Inner projections for two particles in a three-dimensional trap, with dipolar repulsion

Two particles in ℝ³ have H = ½(p₁² + p₂² + r₁² + r₂²) + V in oscillator units, with V = 8/r³ at distance r. E is the lowest level with relative angular momentum 0 (as for bosons) and an unexcited centre of mass.

Bounds are rounded outwards (lower ones down, upper ones up). Gaps come from the printed numbers.

Write the state as f(r) times the free exp(−r²/4). On f, H = 3 + K + V, and means ⟨…⟩ have the weight r² exp(−r²/2). Here Krᵏ = k rᵏ − k(k + 1) rᵏ⁻², so Kr = −2/r + r and Kr² = −6 + 2r². Its levels are 0, 2, 4, … ⟨Krᵏ⟩ = 0 and ⟨r⟩ = μ = 2√(2/π) ≈ 1.595769 give ⟨r⁻¹⟩ = (1/2)μ, ⟨r²⟩ = 3, ⟨r³⟩ = 4μ, ⟨r⁴⟩ = 15, ⟨r⁵⟩ = 24μ, ⟨r⁶⟩ = 105 and ⟨r⁷⟩ = 192μ.

Schwarz's inequality gives V ≥ |g⟩⟨g|/⟨g²/V⟩ for any g. Choosing g = (K − ε)f makes this weaker repulsion solvable: it lifts as many of K's levels above ε as the quadratic form G = ⟨fg⟩ + ⟨g²/V⟩ has negative directions. Try f = 1, with Kf = 0 and 1/V = r³/8:
⟨r³f²⟩ = ⟨r³⟩ = 4μ.
So G ≈ 0.79788ε² − ε, negative from 0 to 1.253. Hence E − 3 ≥ 1.253.

At ε = 1.618, one level must be lifted:
f = 1 − 1.1r − 1.6r²
g = 2.2/r + 7.982 + 0.6798r − 0.6112r²
⟨fg⟩ ≈ ⟨2.2/r + 5.562 − 11.6204r − 14.13018r² − 0.41536r³ + 0.97792r⁴⟩ ≈ −41.5991
⟨g²/V⟩ ≈ ⟨0.605r + 4.3901r² + 8.337931r³ + 1.020381r⁴ − 1.161884r⁵ − 0.1038734r⁶ + 0.04669568r⁷⟩ ≈ 41.5650.
G ≈ −0.0341 < 0, so E − 3 ≥ 1.618. Bazley's projection on 1, 2, 4, 8 and 16 of K's eigenfunctions gives 1.253, 1.612, 1.6286, 1.6291 and 1.63040.

Building f from the first n of 1, r, r², …, with Rayleigh–Ritz in r, r², r³, …, encloses E − 3. Gaps are relative to V's shift of this level, about 1.63.
n | lower | upper | gap | time
2 | 1.49 | 1.64 | 9.2% | 10 ms
3 | 1.618 | 1.634 | 0.98% | 10 ms
4 | 1.6295 | 1.6328 | 0.20% | 10 ms
6 | 1.63077 | 1.63116 | 0.024% | 20 ms
8 | 1.630852 | 1.630943 | 0.0056% | 30 ms
12 | 1.6309322 | 1.6309362 | 0.00025% | 60 ms
16 | 1.63093302 | 1.63093343 | 2.5×10⁻⁵% | 0.096 s
24 | 1.6309333233 | 1.6309333299 | 4.0×10⁻⁷% | 0.22 s
So 4.6309333233 ≤ E ≤ 4.6309333299.